Anticommutation bounds for the Kitaev–Ising model on a ring of 9 with one edge capped

With Pauli matrices X, Y, Z on 10 sites, H is the sum of
ZᵢZⱼ + 2XᵢXⱼ on i–j = 1–10, 2–3, 6–7, 8–9
ZᵢZⱼ + 2YᵢYⱼ on i–j = 1–9, 2–10, 3–4, 5–6
3ZᵢZⱼ on i–j = 1–2, 4–5, 7–8
Bound its lowest eigenvalue E₀.

Bounds, including those on the stars' eigenvalues, are rounded outwards (lower ones down, upper ones up). Percentages come from the printed bounds.

The 19 terms alone give E₀ ≥ −8×1 − 8×2 − 3×3 = −33. If strings P anticommute in pairs, (Σ cP)² = Σ c². Split H into such groups, and add up their minima:
  2X₁X₁₀ + 2Y₂Y₁₀ + 3Z₁Z₂ ≥ −√17
  2X₂X₃ + Z₃Z₄ ≥ −√5
  Z₆Z₇ + 2Y₅Y₆ ≥ −√5
  2X₆X₇ + Z₅Z₆ ≥ −√5
  Z₈Z₉ + 2Y₁Y₉ ≥ −√5
  2X₈X₉ + 3Z₇Z₈ ≥ −√13
  2Y₃Y₄ + 3Z₄Z₅ ≥ −√13
  the 4 terms left, one by one, ≥ −4
So E₀ ≥ −4×1 − √17 − 4×√5 − 2×√13 ≥ −24.279.

Halving some terms between two groups does better:
  Z₁Z₁₀ + Y₁Y₉ ≥ −√2
  2X₁X₁₀ + 2Y₂Y₁₀ + 3Z₁Z₂ ≥ −√17
  Z₂Z₃ + Y₃Y₄ ≥ −√2
  X₂X₃ + Z₂Z₁₀ ≥ −√2
  X₂X₃ + Z₃Z₄ ≥ −√2
  Z₆Z₇ + Y₅Y₆ ≥ −√2
  X₆X₇ + Z₅Z₆ ≥ −√2
  X₆X₇ + 1.5Z₇Z₈ ≥ −√3.25
  Z₈Z₉ + Y₁Y₉ ≥ −√2
  X₈X₉ + Z₁Z₉ ≥ −√2
  X₈X₉ + 1.5Z₇Z₈ ≥ −√3.25
  Y₃Y₄ + 1.5Z₄Z₅ ≥ −√3.25
  Y₅Y₆ + 1.5Z₄Z₅ ≥ −√3.25
So E₀ ≥ −8×√2 − √17 − 4×√3.25 ≥ −22.648.

Or split H into stars, each with half of each of one site's bonds. Their lowest eigenvalues are at least −2.95 for {1,2}, −2.001 for {3,6,9,10} and −2.303 for {4,5,7,8}, so E₀ ≥ −23.116.

From above, take a stabilizer state with Z₁Z₁₀ = X₁X₁₀ = Z₂Z₃ = X₂X₃ = Z₆Z₇ = X₆X₇ = Z₈Z₉ = X₈X₉ = Z₄Z₅ = −1. The other 10 terms average 0, as each anticommutes with one of these (Z₁Z₉ with X₁X₁₀, Y₁Y₉ with Z₁Z₁₀, Z₂Z₁₀ with X₁X₁₀, Y₂Y₁₀ with Z₁Z₁₀, Z₃Z₄ with X₂X₃, Y₃Y₄ with Z₂Z₃, Z₅Z₆ with X₆X₇, Y₅Y₆ with Z₆Z₇, …). So E₀ ≤ −3 − 4×2 − 4×1 = −15.

Diagonalization certifies −18.93604 ≤ E₀ ≤ −18.93603. Relative to that upper bound, the groups are 20% off, the stars 22% and the stabilizer state 21%. A moment bound minimizes ⟨H⟩ requiring only ⟨O†O⟩ ≥ 0, for O in the span of 1 and:
  the 30 single Paulis (93 moments after symmetry): E₀ ≥ −30.612, 62% off
  the 19 terms, knowing only which anticommute (Lovász): E₀ ≥ −22.433, 18% off
  the terms, with their true products (161 moments): E₀ ≥ −21.311, 13% off
  + all strings on a site or bond (638 moments, 0.2 s): E₀ ≥ −19.822, 4.7% off
  + products of touching terms (1026 moments, 0.7 s): E₀ ≥ −19.223, 1.5% off
  + products of any two terms (2985 moments, 15 s): E₀ ≥ −18.988, 0.27% off

Uncertified means of each type of term:
term | Lovász | last relaxation | a ground state
ZZ on 1–10, 2–3, 6–7, … | −0.807 | −0.577 | −0.580
XX | −0.590 | −0.540 | −0.542
ZZ on 1–9, 2–10, 3–4, … | −0.807 | −0.577 | −0.580
YY | −0.590 | −0.540 | −0.542
ZZ on 1–2, 4–5, 7–8 | −0.728 | −0.636 | −0.625